Casimir inequalities for a spin-(½, 1) Heisenberg strip with two sites, one triangle and one square per cell

Each cell n ∈ ℤ has spins aₙ and bₙ of lengths ½ and 1 (ħ = 1), and

H = Σₙ [2 (aₙ·bₙ + aₙ·aₙ₊₁ + aₙ·bₙ₊₁) + bₙ·aₙ₊₂].

Bound the ground-state energy per cell, e, in exact rationals by adding angular momenta.

Bounds and percentage ranges are rounded outwards (lower ends down, upper ends up), but a fraction's decimal after ≈ is rounded to the nearest. The gap and percentages come from the printed bounds.

Averaged over n, let x = ⟨aₙ·bₙ⟩, y = ⟨aₙ·aₙ₊₁⟩, z = ⟨aₙ·bₙ₊₁⟩ and u = ⟨bₙ·aₙ₊₂⟩, so that e = 2x + 2y + 2z + u. A block here is two groups of spins, with one coupling inside each and one between them. The pairs in a group of total length A add up to [A(A + 1) − Σs(s + 1)]/2, and groups of lengths A ≥ B have a scalar product in [−B(A + 1), AB]. A block's lowest level is a linear inequality on the means, and a linear program combines these.

Single bonds give x ≥ −1, y ≥ −3/4, z ≥ −1 and u ≥ −1, so e ≥ −2 − 3/2 − 2 − 1 = −13/2 = −6.5.

Blocks of three spins:
- With a₁ + a₂ of length 0 or 1, b₂·(a₁ + a₂) + 2 a₁·a₂ is at least 0 − 3/2 = −3/2 or −2 + 1/2 = −3/2, so x + 2y + z ≥ −3/2 (the last optimum had −7/2).
- a₁·(b₁ + b₂) ≥ −½×(2 + 1), so x + z ≥ −3/2 (was −2).
- a₃·(b₁ + b₃) ≥ −½×(2 + 1), so x + u ≥ −3/2 (was −2).
- a₃·(b₁ + b₄) ≥ −½×(2 + 1), so z + u ≥ −3/2 (was −2).
Then e = (x + 2y + z) + (1/2)(x + z) + (1/2)(x + u) + (1/2)(z + u) ≥ −3/2 − 3/4 − 3/4 − 3/4 = −15/4 = −3.75. An optimal point is x = −3/4, y = 0, z = −3/4, u = −3/4.

Blocks of four spins:
- a₃·(b₁ + b₃ + b₄) ≥ −½×(3 + 1), so x + z + u ≥ −2 (was −9/4).
Then e = (x + 2y + z) + (x + z + u) ≥ −3/2 − 2 = −7/2 = −3.5. An optimal point is x = −5/6, y = −1/12, z = −1/2, u = −2/3. Such blocks of five or six gain nothing in x, y, z and u alone.

Bring in the uncoupled p = ⟨bₙ·aₙ₊₁⟩, q = ⟨bₙ·bₙ₊₁⟩, r = ⟨aₙ·aₙ₊₂⟩ and t = ⟨aₙ·bₙ₊₂⟩, which must cancel in the end:
- With a₂ + a₃ of length 0 or 1, (b₁ + b₃)·(a₂ + a₃) + 3 a₂·a₃ is at least 0 − 9/4 = −9/4 or −3 + 3/4 = −9/4, so x + 3y + z + u + p ≥ −9/4.
- With a₁ + b₂ + a₃ + b₃ of length 0, 1, 2 or 3, 4 a₂·(a₁ + b₂ + a₃ + b₃) + a₁·b₂ + a₁·a₃ + a₁·b₃ + b₂·a₃ + b₂·b₃ + a₃·b₃ is at least 0 − 11/4 = −11/4, −4 − 7/4 = −23/4, −6 + 1/4 = −23/4 or −8 + 13/4 = −19/4, so 5x + 8y + 5z + p + q + r + t ≥ −23/4.
- With b₁ + a₃ and a₂ + b₂ of lengths (½, ½), (½, 3/2), (3/2, ½) or (3/2, 3/2), −3 (b₁ + a₃)·(a₂ + b₂) + 3 b₁·a₃ + a₂·b₂ is at least −3/4 − 3 − 1 = −19/4, −9/4 − 3 + 1/2 = −19/4, −9/4 + 3/2 − 1 = −7/4 or −27/4 + 3/2 + 1/2 = −19/4, so x − 3y + 3u − 6p − 3q ≥ −19/4.
- With a₁ + b₂ and a₃ + b₃ of lengths (½, ½), (½, 3/2), (3/2, ½) or (3/2, 3/2), −3 (a₁ + b₂)·(a₃ + b₃) + 3 a₁·b₂ + a₃·b₃ is at least −3/4 − 3 − 1 = −19/4, −9/4 − 3 + 1/2 = −19/4, −9/4 + 3/2 − 1 = −7/4 or −27/4 + 3/2 + 1/2 = −19/4, so x + 3z − 3p − 3q − 3r − 3t ≥ −19/4.
- With a₃ + b₃ of length ½ or 3/2, −3 a₁·(a₃ + b₃) + a₃·b₃ is at least −3/4 − 1 = −7/4 or −9/4 + 1/2 = −7/4, so x − 3r − 3t ≥ −7/4.
Then e = (1/7)(x + 3y + z + u + p) + (3/14)(5x + 8y + 5z + p + q + r + t) + (1/21)(x − 3y + 3u − 6p − 3q) + (2/3)(x + z + u) + (1/42)(x + 3z − 3p − 3q − 3r − 3t) + (1/21)(x − 3r − 3t) + (1/21)(z + u) ≥ −9/28 − 69/56 − 19/84 − 4/3 − 19/168 − 1/12 − 1/14 = −71/21 ≈ −3.3810. An optimal point is x = −1/2, y = −13/84, z = −4/7, u = −13/14, p = 3/14, q = 3/14, r = 13/84, t = 11/42.

All two-group blocks of up to six among seven consecutive spins (ordered a₁, b₁, a₂, …), with 12 unknowns, give e ≥ −3.1392 from 10 inequalities, a separate certificate that is not printed. The uncoupled p, q, r and t were picked with hindsight, by trying subsets of the means in this program's certificate.

From above, take products of blocks in which two groups at full length are coupled to their least total spin. The projection theorem gives the moments, and a bond between blocks has their product. Periods of 1, 2, 3 and 4 cells were searched.
- Single spins, repeated every cell: point a₁ up and b₁ down. Then x = −1/2, y = 1/4, z = −1/2 and u = −1/2, so e ≤ −2.
- Pairs, repeated every cell: couple b₁ with a₁ to total spin ½, pointing up, so that ⟨a₁·b₁⟩ = −1, ⟨bᶻ₁⟩ = 2/3 and ⟨aᶻ₁⟩ = −1/6. Then x = −1, y = 1/36, z = −1/9 and u = −1/9, so e ≤ −41/18 ≈ −2.2778.
- Up to four spins, repeated every two cells: couple b₂ + b₃ (spin 2) with a₂ to total spin 3/2, pointing down, so that, for example, ⟨a₂·b₂⟩ = −3/4, ⟨bᶻ₂⟩ = −9/10 and ⟨aᶻ₂⟩ = 3/10; point a₁ up. Then x = (−9/20 − 3/4)/2 = −3/5, y = 3/20, z = (−9/20 − 3/4)/2 = −3/5 and u = (−9/20 − 27/100)/2 = −9/25, so e ≤ −123/50 = −2.46.

Numerically, locally translation-invariant density matrices on 9 spins certify e ≥ −2.941 (2 s for the best cluster tried), and a matrix-product state of bond dimension 32 certifies e ≤ −2.907 (0.7 s). The gap between the rational bounds −3.1392 (from all two-group blocks) and −123/50 is 0.679, about 23% of |e| ≈ 2.907. By the numerical bounds, the rational lower bound's own error is 29 to 35% of that gap.

The matrix-product state has x = −0.689, y = 0.159, z = −0.693, u = −0.462, p = −0.286, q = 0.815, r = 0.140 and t = −0.287 (uncertified). Its excess over −71/21 is the sum of each inequality's slack times its multiplier:

inequality | slack | multiplier | product
x + 3y + z + u + p ≥ −9/4 | 0.597 | 1/7 | 0.085
5x + 8y + 5z + p + q + r + t ≥ −23/4 | 0.494 | 3/14 | 0.106
x − 3y + 3u − 6p − 3q ≥ −19/4 | 1.469 | 1/21 | 0.070
x + z + u ≥ −2 | 0.156 | 2/3 | 0.104
x + 3z − 3p − 3q − 3r − 3t ≥ −19/4 | 0.836 | 1/42 | 0.020
x − 3r − 3t ≥ −7/4 | 1.502 | 1/21 | 0.072
z + u ≥ −3/2 | 0.345 | 1/21 | 0.016

These products, from the rounded means, add up to 0.473.

With coupling J on the u bonds, e = 2x + 2y + 2z + Ju. Leaving out the uncoupled pairs, the inequalities above give:

J | optimal x, y, z, u | e ≥
0 to 1 | −5/8, 0, −7/8, −1/2 | −3 − (1/2)J
1 to 8 | −1/2, −1/4, −1/2, −1 | −5/2 − J